Spin-polarized electrons in a Landau level at ν = 1/2 with V₁, V₃ and V₅ repulsion: bounds in the thermodynamic limit

Spin-polarized electrons are restricted to a Landau level of the infinite plane, at filling ν = 1/2. Pairs of relative angular momentum m have the energies V₁ = 1, V₃ = 0.5 and V₅ = 0.5, and the others none. The magnetic length is 1. Bound e, the least energy per particle of a translation-invariant state.

Bounds are rounded outwards (lower ones down, upper ones up). Gaps come from the printed numbers.

Uniform Hartree–Fock has e₀ = 2ν Σ V_m = 2. Fourier components b_G of the local filling add Σ b_G² U(G)/(2ν), where U = 4 Σ V_m L_m(G²) exp(−G²/2) = (8 − 20 G² + 13 G⁴ − (11/3) G⁶ + (5/12) G⁸ − (1/60) G¹⁰) exp(−G²/2). These periodic states (the crystals are triangular), averaged over translations, bound e from above. Each shows its first shells with |b_G| > 0.002, with U at the unrounded G, and r collects the other shells and the rounding.
Stripes of wave number 1.15, G ≈ 1.15, 3.45, 5.75: e₀ + 1·[2·0.318²·(−1.542) + 2·0.106²·(−0.494) + 2·0.064²·(−0.018) + r] ≤ 1.677, with r ≈ −0.0006.
Electron crystal, G ≈ 1.90, 3.30, 5.04: e₀ + 1·[6·0.199²·(−1.114) + 6·0.043²·(−0.414) + 12·0.005²·(−0.168) + r] ≤ 1.730, with r ≈ −0.0007.
Two-electron bubbles, G ≈ 1.35, 2.33, 2.69: e₀ + 1·[6·0.173²·(−1.294) + 6·0.045²·(−1.375) + 6·0.068²·(−0.895) + r] ≤ 1.708, with r ≈ −0.0185.
Three-electron bubbles, G ≈ 1.10, 1.90, 2.20: e₀ + 1·[6·0.169²·(−1.536) + 6·0.053²·(−1.114) + 6·0.066²·(−1.388) + r] ≤ 1.662, with r ≈ −0.02.

The pair projector on m has the Fourier transform 4π L_m(q²) exp(−q²/2), with Laguerre's L_m. A positive-definite interaction costs at least its Hartree energy less its self-energy, which for that projector is ν − (−1)^m per particle. Pairs with even m don't occur, so their energies can be changed freely, and the others can be lowered. So use any pair energies w_m with w_m ≤ V_m for odd m and P(x) = Σ w_m L_m(x) ≥ 0 for x = q² ≥ 0. Then e ≥ −(1/2) Σ_even w_m + (3/2) Σ_odd w_m.
With w₀, …, w₄ = 1.969, 1, 0.875, 0.5, 0.25, Σ w_m L_m(x) = 4.594 − 5.25 x + 3.875 x²/2! − 1.5 x³/3! + 0.25 x⁴/4!. An exact root count shows P ≥ 0, with local minima of 0.00025 at q ≈ 1.46 and 0.00025 at q ≈ 3.14. So e ≥ (−1/2)·3.094 + (3/2)·1.5 ≥ 0.703.
With w₀, …, w₆ = 1.631, 1, 0.839, 0.5, 0.421, 0.269, 0.134, Σ w_m L_m(x) = 4.794 − 8.011 x + 9.565 x²/2! − 7.554 x³/3! + 3.776 x⁴/4! − 1.073 x⁵/5! + 0.134 x⁶/6!. An exact root count shows P ≥ 0, with local minima of 0.0012 at q ≈ 1.29, 0.0063 at q ≈ 2.43 and 0.69 at q ≈ 4.06. So e ≥ (−1/2)·3.025 + (3/2)·1.769 ≥ 1.141.

The table gives the best such bound, with w_m to six places, as more m are used, so its rows are separate certificates that can beat the more coarsely rounded working above. It also describes the dual optimum (uncertified): the rings where P = 0, which carry all its structure factor, and its pairs per particle in each channel, which would be 1 without correlations.
m ≤ | e ≥ | gap | first rings, q | pairs, m = 1, 3, … | time
0 | 0.000 | 492% | – | – | 9 ms
2 | 0.000 | 492% | – | – | 0.5 s
4 | 0.703 | 284% | 1.46, 3.14 | 0.69, 0.03 | 0.3 s
6 | 1.143 | 154% | 1.28, 2.43, 4.06 | 0.68, 0.92, 0 | 0.4 s
8 | 1.143 | 154% | 1.28, 2.43, 4.06 | 0.68, 0.92, 0, 3.11 | 0.4 s
12 | 1.144 | 153% | 1.28, 2.43, 4.05 | 0.69, 0.91, 0, 3.06 | 0.5 s
20 | 1.156 | 150% | 1.26, 2.42, 3.92 | 0.71, 0.88, 0, 2.88 | 0.7 s
32 | 1.157 | 149% | 1.25, 2.43, 3.91 | 0.72, 0.87, 0, 2.88 | 1 s
So 1.157 ≤ e ≤ 1.662, with the lower bound from the row m ≤ 32, whose own certificate isn't printed. Gaps are shares of e₀ − 1.662 = 0.338, and include the trial state's error.

Other fillings, with m ≤ 20:
ν | e ≥ | e ≤ | best state tried
1/6 | 0.000 | 0.085 | electron crystal
1/4 | 0.052 | 0.521 | electron crystal
1/3 | 0.417 | 0.884 | two-electron bubbles
2/5 | 0.711 | 1.204 | two-electron bubbles